Ising model on the star lattice, with J₁, J₂, J₄ and Y

The infinite star lattice has sites (0,−5), (−5,0), (5,0), (3,1), (1,3), (0,5), repeated with periods (4,4) and (−4,8), with metric R² = x² + xy + y². Each site has a spin σ = ±1, and H = Σ J σᵢσⱼ + Σ Y σᵢσⱼσₖσₗ, counting each pair once, with couplings labelled by symmetry class. Y acts on every image of the 4-site cluster (5,0), (3,1), (1,3), (0,5) (1 per site).

class | R² | example | pairs per site
1 | 3 | (5,0) to (3,1) | 1
2 | 4 | (3,1) to (1,3) | 1/2
4 | 25 | (5,0) to (0,5) | 1

Bound the ground-state energy per site, E₀, for (J₁, J₂, J₄, Y) = (3, −1, 1, 1), (4, −4, 1, 1), (8, 6, −1, 1) and (−3, −2, 1, 1).

With spatial averages C = ⟨σᵢσⱼ⟩ and U = ⟨σᵢσⱼσₖσₗ⟩, the energy per site is E = J₁C₁ + (1/2)J₂C₂ + J₄C₄ + YU. An inequality that holds in every state of a small cluster can be averaged over all the cluster's symmetry images. That makes it a linear constraint on these moments in any configuration, periodic or not. Below, a, b, c, … are the values on a cluster's sites, in order, and brackets give the classes of their pairs. Each step adds a constraint that the last optimum violates, and minimizes E again. The steps were picked from a wider search, with the final certificate known.

For (3, −1, 1, 1), E = 3C₁ − (1/2)C₂ + C₄ + U. Term by term, E ≥ −11/2 at the moments (C₁, C₂, C₄, U) = (−1, 1, −1, −1).
On the equilateral triangle a (4,−1), b (5,0), c (3,1) [all pairs in class 1], ⟨(a+b+c)²⟩ = 3 + 6C₁ ≥ 1, as the sum is odd, so L₁ = 1 + 3C₁ ≥ 0. It was −2 at the last optimum; now linear programming gives E ≥ −7/2 at (−1/3, 1, −1, −1).
On the 4-site cluster a (1,3), b (3,1), c (5,0), d (0,5) [bc, da in class 1; ab in 2; cd in 4], one of a = b, b ≠ c, c ≠ d, d ≠ a must fail. Their failure rates obey (1 − C₂)/2 + 2(1 + C₁)/2 + (1 + C₄)/2 ≥ 1, or L₂ = 2 + 2C₁ − C₂ + C₄ ≥ 0. It was −2/3; now E ≥ −19/6 at (−1/3, 1/3, −1, −1).
On a (5,0), b (3,1), c (1,3), d (0,5), add these lines, whose means follow the arrows:
  ab + cd → 2C₁
  abcd → U
Over 2⁴ states the least sum is −1, so L₃ = 1 + 2C₁ + U ≥ 0. It was −2/3; now E ≥ −5/2 at (−1/3, 1/3, −1, −1/3).
The certificate is E + 5/2 = (1/2)L₂ + L₃ + (1/2)(1 + C₄), in which no term is negative. From above, a search of periodic cells suggests σ = −1 only where x − y ≡ 1, 2, 3 mod 8 (12-site cell). Per cell 8 of 12, 2 of 6 and 12 of 12 pairs are antiparallel, which matches the optimum, so E₀ = −5/2.
Relative to the ordering energy (a uniformly random configuration’s energy minus this one’s), 5/2, the gap went 120%, 40%, 27%, 0, and dropping one constraint reopens it to 13% (L₂) or 27% (L₃). For general couplings the multipliers are (J₁ + J₂ − 2Y)/3 on L₁, −J₂/2 on L₂, Y on L₃ and (J₂ + 2J₄)/2 on (1 + C₄). Varying Y alone, the proof holds for 0 ≤ Y ≤ 1.

For (4, −4, 1, 1), E = 4C₁ − 2C₂ + C₄ + U. With L₁ to L₃, E ≥ −4 at (−1/3, 1, −1/3, −1/3).
The certificate is E + 4 = L₂ + L₃ + (1 − C₂). Take σ = −1 only where x + y ≡ 0 mod 2 (6-site cell). Per cell 4 of 6, 0 of 3 and 4 of 6 pairs are antiparallel, which matches the optimum, so E₀ = −4.
Relative to the ordering energy, 4, dropping one constraint reopens the gap to 17% (L₂) or 17% (L₃). For general couplings the multipliers are (J₁ − 2J₄ − 2Y)/3 on L₁, J₄ on L₂, Y on L₃ and (−J₂ − 2J₄)/2 on (1 − C₂). Varying J₄ alone, the proof holds for 0 ≤ J₄ ≤ 1.

For (8, 6, −1, 1), E = 8C₁ + 3C₂ − C₄ + U. With L₁ to L₃, E ≥ −7 at (−1/3, −1, 1, −1/3).
On a (5,0), b (0,5), c (1,3), d (3,1) [bc, da in 1; cd in 2; ab in 4], one of a = b, b ≠ c, c ≠ d, d ≠ a must fail. Their failure rates obey (1 − C₄)/2 + 2(1 + C₁)/2 + (1 + C₂)/2 ≥ 1, or L₄ = 2 + 2C₁ + C₂ − C₄ ≥ 0. It was −2/3; now E ≥ −19/3 at (−1/3, −1, 1/3, −1/3).
The certificate is E + 19/3 = (4/3)L₁ + L₃ + L₄ + 2(1 + C₂). Take σ = −1 only where 2x + y ≡ 1, 2 mod 6 (6-site cell). Per cell 4 of 6, 3 of 3 and 2 of 6 pairs are antiparallel, which matches the optimum, so E₀ = −19/3.
Relative to the ordering energy, 19/3, the gap went 11%, 0, and dropping one constraint reopens it to 42% (L₁), 11% (L₃) or 11% (L₄). As C₄ = 1/3 + (2/3)L₁ − L₄ + (1 + C₂), any configuration within ε of E₀ has 1/3 − ε ≤ C₄ ≤ 1/3 + (1/2)ε.

For (−3, −2, 1, 1), E = −3C₁ − C₂ + C₄ + U. With L₁ to L₄, E ≥ −6 at (1, 1, −1, −1).
On a (5,0), b (3,1), c (1,3), d (0,5) [ab, cd in 1; bc in 2; da in 4], one of a = b, b = c, c = d, d ≠ a must fail. Their failure rates obey 2(1 − C₁)/2 + (1 − C₂)/2 + (1 + C₄)/2 ≥ 1, or L₅ = 2 − 2C₁ − C₂ + C₄ ≥ 0. It was −2; now E ≥ −4 at (1, 1, 1, −1).
On the sites of L₃, add:
  −(ab + cd) → −2C₁
  abcd → U
Over 2⁴ states the least sum is −1, so L₆ = 1 − 2C₁ + U ≥ 0. It was −2; now E ≥ −3 at (0, 1, −1, −1).
On a (1,−4), b (−4,1), c (3,1), d (−4,3), e (1,3), add:
  −bd − 2ce → −3C₂
  2de + ab → 3C₄
  ac − cd → 0, in a further class 7, with R² = 39
Over 2⁵ states the least sum is −4, so L₇ = 4 − 3C₂ + 3C₄ ≥ 0. It was −2; now E ≥ −8/3 at (1/3, 1, −1/3, −1/3).
The certificate is E + 8/3 = (1/2)L₅ + L₆ + (1/6)L₇. Take σ = −1 only where 3x − y ≡ 0, 1, 3 mod 8 (12-site cell). Per cell 4 of 12, 0 of 6 and 8 of 12 pairs are antiparallel, which matches the optimum, so E₀ = −8/3.
Relative to the ordering energy, 8/3, the gap went 125%, 50%, 13%, 0, and dropping one constraint reopens it to 25% (L₅), 50% (L₆) or 13% (L₇). The simpler choice of σ = −1 only where x − y ≡ 2 mod 3 (6-site cell) has moments (1, −1, −1, 1), so the certificate's nonzero term is L₇ = 4, and it lies (1/6)·4 = 2/3 above the lower bound.

The searches whose results were kept took 0.3 s.